Proving the ground-state spin of a seven-site cluster with 12 bonds as a site energy varies

The seven sites have one orbital each, and the 12 bonds are 1–2–…–7, 1–3, 1–4, 1–6, 2–4, 2–6 and 3–6. The Hamiltonian is H = −t Σ hᵢⱼ + U Σ nᵢ↑nᵢ↓, where hᵢⱼ = Σσ (c†ᵢσ cⱼσ + h.c.) hops along a bond. Here t = 1 and U = 6, so energies are in units of t.

Let H(λ) be this Hamiltonian with the energy of site 7 raised by λ. E(S) is the finite model's lowest energy with six electrons and total spin S. Which spin is lowest at each point of 0 ≤ λ ≤ 2?

Lower bounds are rounded down, intervals where the spin is proved are rounded inwards, and those that contain a crossing outwards. Percentages come from the printed intervals.

Values on a grid prove nothing in between, but each E is a minimum of functions linear in λ, and so is concave. It therefore lies above the chord through any two lower bounds, between their points, and below the straight line ⟨H(λ)⟩ of any one trial state, whose slope is that state's occupation of the shifted sites. The lower bounds below come from verified Cholesky factorizations (the numbers of multiplets are 490 for S = 0 and 588 for S = 1; 1.3 s in all), and the lines from the lowest state at each point, rounded upwards.

λ | E(0) ≥ | line above E(0) | E(1) ≥ | line above E(1) | other spins ≥
0 | −5.1189 | −5.1188 + 0.9511λ | −5.1453 | −5.1452 + 0.9632λ | −4.7154
0.6 | −4.5610 | −5.1035 + 0.9043λ | −4.5775 | −5.1336 + 0.9269λ | −4.1399
1 | −4.2094 | −5.058 + 0.8488λ | −4.2135 | −5.1043 + 0.891λ | −3.7646
1.1 | −4.1255 | −5.0369 + 0.8287λ | −4.1250 | −5.0924 + 0.8796λ | −3.6724
1.2 | −4.0438 | −5.0091 + 0.8045λ | −4.0377 | −5.0778 + 0.8669λ | −3.5809
1.5 | −3.8171 | −4.8611 + 0.6961λ | −3.7845 | −5.0117 + 0.8183λ | −3.3122
2 | −3.5396 | −4.3602 + 0.4104λ | −3.4104 | −4.6873 + 0.6386λ | −2.8942

The lines above E(1) from λ = 0 and 0.6 meet at λ ≈ 0.31956, at a height of −4.8374. The nearest rival chord, under E(0), is at −4.8218 there and clears both ends too, so S = 1 on that whole interval. Between λ = 1 and 1.1, the chord under E(0) minus the line −5.1043 + 0.891λ above E(1) goes from 0.0039 to −0.0013, which gives S = 1 from 1 up to 1.075. The points were chosen one at a time, each near the middle of a long stretch that was still open. Using every interval's chords and the lines from its two ends, they decide this much:

point added | proved | share of the range left open
0 and 2 | S = 1 on (0, 0.15); S = 0 on (1.72, 2) | 79%
1 | S = 1 on (0, 0.48) and (0.79, 1.01); S = 0 on (1.68, 2) | 49%
1.5 | S = 1 on (0, 0.48) and (0.79, 1.03); S = 0 on (1.3, 2) | 29%
0.6 | S = 1 on (0, 1.03); S = 0 on (1.3, 2) | 14%
1.2 | S = 1 on (0, 1.06); S = 0 on (1.12, 2) | 3.0%
1.1 | S = 1 on (0, 1.083); S = 0 on (1.095, 2) | 0.60%

The triplet and the singlet cross somewhere in 1.083 ≤ λ ≤ 1.095. At λ = 1.1 their lines' slopes are 0.8796 and 0.8287, so raising λ favours the singlet.